The ground-state spin of spins 1 and 2 on a square cupola

Sites 1…8 have spin s = 1; sites 9, 10, 11, 12 have spin s = 2. H = Σ J Sᵢ·Sⱼ over 20 bonds:
J = 4 on 1–9, 2–9, 3–10, 4–10, 5–11, 6–11, 7–12, 8–12
J = 3 on 9–10, 9–12, 10–11, 11–12
J = 1 on 1–2, 1–8, 2–3, 3–4, 4–5, 5–6, 6–7, 7–8
Without diagonalizing, which total spin from 0 to 16 has the least energy E(S)? M is the total Sᶻ.

Bounds are rounded outwards (lower ones down, upper ones up). Differences and the percentage come from the printed bounds.

Lieb–Mattis fails on the loop 1–2–9–1, with its 3 antiferromagnetic bonds. A best collinear state turns 3, 4, 7, 8, 9, 11 down and frustrates 1–2, 3–4, 5–6, 7–8, for an energy −120 + 2×4 = −112 and |M| = 0.

S(A) sums the spins on the sites A, and a ⊗ b → c gives the sizes of two spins and of their sum. In a coupled state Sᵢ acts as gᵢS(A) (projection theorem), with g = 1 at first. Joining A to B adds the energy K times the product S(A)·S(B), where K = Σ J gᵢgⱼ over the bonds between them:
  Align S(1,2,5,6,10) to 6: g = 1/6 for s = 1 and 1/3 for s = 2, inner bonds 2×1×1 = 2.
  Align S(3,4) to 2: g = 1/2, inner bonds 1×1 = 1.
  Align S(7,8,9,11) to 6: g = 1/6 for s = 1 and 1/3 for s = 2, inner bonds 1×1 = 1.
  S(1,2,5,6,10) with S(3,4), 6 ⊗ 2 → 4: product (20 − 42 − 6)/2 = −14, K = 2×1×(1/6)×(1/2) + 2×4×(1/3)×(1/2) = 1.5, energy −21; g scales by (42 − 14)/20 = 7/5 and −2/5.
  S(1…6,10) with S₁₂, 4 ⊗ 2 → 6: product (42 − 20 − 6)/2 = 8, K = 0, energy 0; g scales by (20 + 8)/42 = 2/3 and 1/3.
  S(1…6,10,12) with S(7,8,9,11), 6 ⊗ 6 → 0: product (0 − 42 − 42)/2 = −42, K = 2×1×(7/45)×(1/6) + 4×4×(7/45)×(1/3) + 2×3×(14/45)×(1/3) + 2×4×(1/6)×(1/3) + 2×3×(1/3)×(1/3) = 353/135, energy −4942/45.
So min E ≤ 2 + 2×1 − 21 − 4942/45 = −5707/45, with S = 0. A matrix-product state certifies E(0) ≤ −132.31. Any sector with a lower bound above that is out.

Split H − 6.5M into solvable pieces, whose minima add up to a lower bound. M′ is a piece's own M:
  0.5 S₁·S₈ − M′ is least at 1 ⊗ 1 → 1: 0.5×(−1) − 1×1 = −1.5; likewise S₂·S₃, S₄·S₅ and S₆·S₇
  1.25 S₉·S(1,2) − 2.5M′ is least at 2 ⊗ 2 → 1: 1.25×(−5) − 2.5×1 = −8.75; likewise S₁₀·S(3,4), S₁₁·S(5,6) and S₁₂·S(7,8)
  1.25 S₉·S(1,2,10,12) is least at 2 ⊗ 6 → 4: 1.25×(−14) = −17.5; likewise S₁₀·S(3,4,9,11), S₁₁·S(5,6,10,12) and S₁₂·S(7,8,9,11)
  0.5 S(1,2,9)² − 2M′ is least at spin 1: 0.5×2 − 2×1 = −1; likewise S(3,4,10)², S(5,6,11)² and S(7,8,12)²
  0.5 S(1,12)·S(8,9) − M′ is least at 3 ⊗ 3 → 1: 0.5×(−11) − 1×1 = −6.5; likewise S(2,10)·S(3,9), S(4,11)·S(5,10) and S(6,12)·S(7,11)
Bonds in several pieces get their full J: 2×0.5 = 1 on 1–8; 2×1.25 + 1 + 0.5 = 4 on 1–9; 2×1.25 + 0.5 = 3 on 9–10 (and bonds equivalent by symmetry). The pieces' fields total 2.5 + 2 + 2×1 = 6.5 on every site. Subtract the squares' s(s+1) terms, 20. The sum is −4×1.5 − 4×8.75 − 4×17.5 − 4×1 − 4×6.5 − 20 = −161, so at M = S, E(S) ≥ −161 + 6.5S. That reaches −132.31 at S ≈ 4.41, and excludes S ≥ 5.

A moment bound minimizes ⟨H⟩ requiring only ⟨O†O⟩ ≥ 0 for spin polynomials O of a given degree (at degree 3, scalars and vectors on connected sites), and that S² acts as S(S+1) in the moments used. Optimality adds two facts about a sector's lowest state: ⟨[H, Sᵢ·Sⱼ×Sₖ]⟩ = 0, and ⟨[O, [H, O]]⟩ ≥ 0 for O = Σ c Sᵢ·Sⱼ. Certified bounds on E(S) (costs are for S = 0), with a dash where one wasn't run:
S | multiplets | degree 1 (12 moments, <0.1 s) ≥ | degree 2 (321, 0.3 s) ≥ | + optimality (321, 0.5 s) ≥ | + degree 3 (1602, 3 s) ≥ | trial ≤
0 | 15,025 | −182.86 | −132.70 | −132.60 | −132.35 | −132.31
1 | 42,202 | −181.74 | −131.51 | −131.43 | −131.09 | −131.01
2 | 61,618 | −179.49 | −129.09 | – | – | –
3 | 70,616 | −176.08 | −125.33 | – | – | –
4 | 69,304 | −171.44 | −120.11 | – | – | –
The spins not listed are already excluded.

Degree 1 removes none; degree 2 removes S = 1 to 4. E(0) is enclosed to 0.04 (0.030% of 132.31). So the ground state has S = 0, as the collinear state suggests. The lowest level of another spin lies between −131.09 + 132.31 = 1.22 and −131.01 + 132.35 = 1.34 higher.

Uncertified, symmetrized ⟨Sᵢ·Sⱼ⟩ at S = 0 in the last relaxation (trial state in brackets), for one bond of each symmetry class: 0.99 (0.99) on 1–2, −1.16 (−1.16) on 1–8, −2.55 (−2.55) on 1–9, −4.17 (−4.17) on 9–10.